Bounds on the lowest ²Σ⁺ and ⁴Π levels of CLi⁶⁺ at R = 0.4 bohr

Three electrons move in the continuum around fixed nuclei: C and Li are a distance R apart, where R = 0.4. In atomic units Ĥ = h₁ + h₂ + h₃ + 1/r₁₂ + 1/r₁₃ + 1/r₂₃, with h = −∇²/2 − 6/r_C − 3/r_Li. Energies omit the nuclear repulsion, 18/0.4 = 45. The point group is C∞v, of whose rotations about the z axis only multiples of 45° are used to sort the states. In each of the sectors ²Σ⁺ (totally symmetric) and ⁴Π (transforming like x), the levels are E₀ ≤ E₁ ≤ …, with each multiplet counted once. Enclose E₀.

Bounds are rounded outwards (lower ones and ρ down, upper ones up). Percentage gaps come from the printed numbers.

The simplest bound unites the centres. With the hydrogen-like g_A = −∇²/2 − 9/r_A, h = (2/3)g_C + (1/3)g_Li, so dropping the repulsion and filling each g's shells gives at least −91.125 for doublets (1s² 2s) and −60.75 for quartets (1s 2s 2p). The states of h below −2 are counted by the eigenvalues above 1 of its Birman–Schwinger kernel. Expanding that in 1300 Sturmians, with a bound on the rest, shows that eigenvalue number 31 is at most 0.928, so there are only 30: 10×σ + 6×π + 3×δ + φ. Gaussian orbitals |i⟩ approximate those, and 4×σ + 2×π more allow for correlation. Bounds on their residuals prove h ≥ Σ eᵢ|i⟩⟨i| − 2(1 − P), where P projects on all 38. These are the main ones used below, with their radius about the centre of charge, their mean inverse distance from each kind of centre (which shows where they sit) and their e:

orbital | √⟨r²⟩ | ⟨1/r_C⟩ | ⟨1/r_Li⟩ | e
1σ | 0.293 | 5.91 | 2.88 | −25.854
2σ | 0.526 | 2.59 | 3.50 | −12.357
1π | 0.689 | 1.90 | 1.71 | −9.007
3σ | 0.913 | 1.73 | 1.27 | −7.890
4σ | 1.4 | 1.06 | 1.24 | −4.990
5σ | 1.2 | 1.08 | 1.11 | −4.693
2π | 1.2 | 1.02 | 1.03 | −4.566
1δ | 1.3 | 0.95 | 0.92 | −4.358
3π | 1.6 | 0.89 | 0.84 | −4.167
1φ | 2.1 | 0.55 | 0.55 | −2.504

Without repulsion a configuration has its bare energy, the sum of its e. Bazley's projection restores part of the repulsion: by Cauchy–Schwarz, 1/r₁₂ is at least the operator that is (Q r₁₂ Q)⁻¹ on a set Q of orbital pairs and 0 elsewhere. One use of it is to split Ĥ into pairs, as half the sum of hᵢ + hⱼ + 2/rᵢⱼ. Each term is then above −34.662 (³Σ⁺) as a triplet and −45.215 (¹Σ⁺) as a singlet. That gives (3/4)(−34.662 − 45.215) ≥ −59.908 for doublets, which have on average 3/2 pairs of each kind, and (3/2)(−34.662) ≥ −51.993 for quartets, whose three pairs are all triplets. With the three projected repulsions kept together, a state with an electron outside P is only known to lie above the other two electrons' bound plus that electron's −2. That is a ceiling on the bounds, at −48.382 − 2 = −50.382 for doublets and −36.404 − 2 = −38.404 for quartets. With all pairs in Q, the sectors with the lowest bounds are:

sector | lowest configuration | bare | configurations | E₀ ≥
²Σ⁺ | (1σ)² 2σ | −25.854 − 25.854 − 12.357 = −64.065 | 2189 | −56.917
²Π | (1σ)² 1π | −25.854 − 25.854 − 9.007 = −60.715 | 3086 | −54.263
²Δ | (1σ)² 1δ | −25.854 − 25.854 − 4.358 = −56.066 | 2243 | −51.100
²Φ | (1σ)² 1φ | −25.854 − 25.854 − 2.504 = −54.212 | 1483 | ceiling
⁴Π | 1σ 2σ 1π | −25.854 − 12.357 − 9.007 = −47.218 | 1444 | −42.551
⁴Σ⁺ | 1σ 2σ 3σ | −25.854 − 12.357 − 7.890 = −46.101 | 906 | −41.983
⁴Σ⁻ | 1σ (1π)² | −25.854 − 9.007 − 9.007 = −43.868 | 710 | −39.601
⁴Δ | 1σ 2σ 1δ | −25.854 − 12.357 − 4.358 = −42.569 | 1030 | −39.160
⁴Φ | 1σ 2σ 1φ | −25.854 − 12.357 − 2.504 = −40.715 | 674 | ceiling

The next bare energies in ²Σ⁺ are (1σ)² 3σ at −59.598, (1σ)² 4σ at −56.698 and (1σ)² 5σ at −56.401. The next bare energies in ⁴Π are 1σ 2σ 2π at −42.777, 1σ 1π 3σ at −42.751 and 1σ 2σ 3π at −42.378. With Q limited to pairs of the lowest orbitals (38 s in all), the ceiling and the first two levels' bounds are:

orbitals | ²Σ⁺ ceiling | E₀ ≥ | E₁ ≥ | ⁴Π ceiling | E₀ ≥ | E₁ ≥
2 | −50.860 | −57.825 | −56.751 | −38.611 | −45.619 | −42.753
4 | −50.845 | −57.809 | −56.736 | −38.611 | −43.001 | −41.355
5 | −50.779 | −57.716 | −54.343 | −38.587 | −42.966 | −41.154
7 | −50.765 | −57.623 | −54.319 | −38.552 | −42.923 | −41.119
13 | −50.758 | −57.611 | −54.306 | −38.550 | −42.850 | −39.462
17 | −50.736 | −57.560 | −54.226 | −38.535 | −42.831 | −39.446
30 | −50.727 | −57.546 | −54.198 | −38.532 | −42.807 | −39.413
34 | −50.681 | −57.372 | −54.137 | −38.486 | −42.714 | −39.345
38 | −50.382 | −56.917 | −53.714 | −38.404 | −42.551 | −39.246

For a normalized ψ of K symmetrized correlated Gaussians, λ = ⟨Ĥ⟩ is an upper bound and r = (Ĥ − λ)ψ is the residual. If λ < ρ ≤ E₁, then (Ĥ − E₀)(Ĥ − ρ) ≥ 0, which gives Temple's E₀ ≥ λ − ‖r‖²/(ρ − λ). Even with half its kinetic energy, h is certified to stay above −45. So with T the electrons' kinetic energy and any s > 0, Ĥ + c ≥ (T + s)/2 for c = 135 + s/2. Dividing the product by Ĥ + c discounts the residual's short wavelengths, and gives the weighted bound E₀ ≥ λ − μ(ρ + c)/(ρ − λ) for a certified μ ≥ 2⟨r|(T + s)⁻¹|r⟩. Both norms are rounded up far enough to cover the rounding of λ.

²Σ⁺ has ρ = −53.72, s = 50 and c = 160:

K | λ | ‖r‖² | μ | Temple's bound | weighted bound | seconds
4 | −55.151 | 512 | 1.41 | −413.0 | −159.872 | 0.2
8 | −55.938 | 493 | 0.866 | −278.3 | −97.435 | 0.4
16 | −56.312 | 304 | 0.318 | −173.6 | −69.351 | 1.2
32 | −56.455 | 188 | 0.105 | −125.2 | −60.536 | 2.5
64 | −56.503 | 104 | 0.0248 | −93.9 | −57.451 | 7.4
128 | −56.512 | 57.7 | 0.00527 | −77.2 | −56.713 | 29
256 | −56.5145 | 23.5 | 0.00102 | −64.93 | −56.5533 | 120

In the last row ρ − λ = 2.7945, so the weighted bound subtracts 0.00102·106.28/2.7945 ≤ 0.0388.

⁴Π has ρ = −39.25, s = 50 and c = 160 (its Gaussians also reach ⁴Φ, which Bazley's bound puts above −38.404):

K | λ | ‖r‖² | μ | Temple's bound | weighted bound | seconds
4 | −41.235 | 330 | 1.11 | −207.5 | −108.758 | 0.5
8 | −41.998 | 293 | 0.585 | −148.7 | −67.704 | 1.4
16 | −42.286 | 191 | 0.248 | −105.2 | −52.150 | 2.9
32 | −42.415 | 127 | 0.0653 | −82.6 | −44.907 | 7.1
64 | −42.445 | 58.5 | 0.0179 | −60.8 | −43.122 | 20
128 | −42.452 | 29.4 | 0.00438 | −51.64 | −42.618 | 56
256 | −42.4543 | 19.1 | 0.00105 | −48.42 | −42.4939 | 220

In the last row ρ − λ = 3.2043, so the weighted bound subtracts 0.00105·120.75/3.2043 ≤ 0.0396.

Here are the lower bounds together. In brackets is each one's gap to the best upper bound, relative to the ionization energy (the ion's ground energy, from a separate trial function, less this level's upper bound: −48.090 + 56.514 = 8.424 for ²Σ⁺) and the mean electron repulsion (4.534 for ⁴Π).

method | ²Σ⁺ | ⁴Π
united centres | −91.125 (411%) | −60.75 (404%)
bare | −64.065 (90%) | −47.218 (105%)
pairs | −59.908 (40%) | −51.993 (210%)
Bazley, 38 orbitals | −56.917 (4.8%) | −42.551 (2.1%)
Temple | −64.93 (100%) | −48.42 (132%)
weighted | −56.5533 (0.46%) | −42.4939 (0.87%)
E₀ ∈ | [−56.5533, −56.5145] | [−42.4939, −42.4543]

⁴Π − ²Σ⁺ is in [14.0206, 14.0990], and the first row whose bound on ⁴Π proves that order is "bare". Adding 45 for the centres puts ²Σ⁺ above −11.554, at least 25.293 above separated ground-state C⁴⁺ + Li²⁺ (at most −(6 − 5/16)² − 9/2 ≤ −36.847, by a screened 1s² trial function). The lowest doublet is ²Σ⁺, as the same methods give ²Π ≥ −54.263, ²Δ ≥ −51.100 and at least −50.382 in every other sector. The lowest quartet is ⁴Π, as the same methods give ⁴Σ⁺ ≥ −41.983, ⁴Σ⁻ ≥ −39.601, ⁴Δ ≥ −39.160 and at least −38.404 in every other sector. The last trial functions have these means, which are not bounds (Σ runs over the electrons or their pairs, and equivalent centres are averaged):

state | kinetic energy | r₁₂ | Σ1/rᵢⱼ | Σ1/r_C | Σ1/r_Li
²Σ⁺ | 44.040 | 0.575 | 7.182 | 13.548 | 8.816
⁴Π | 35.661 | 0.799 | 4.534 | 9.938 | 7.674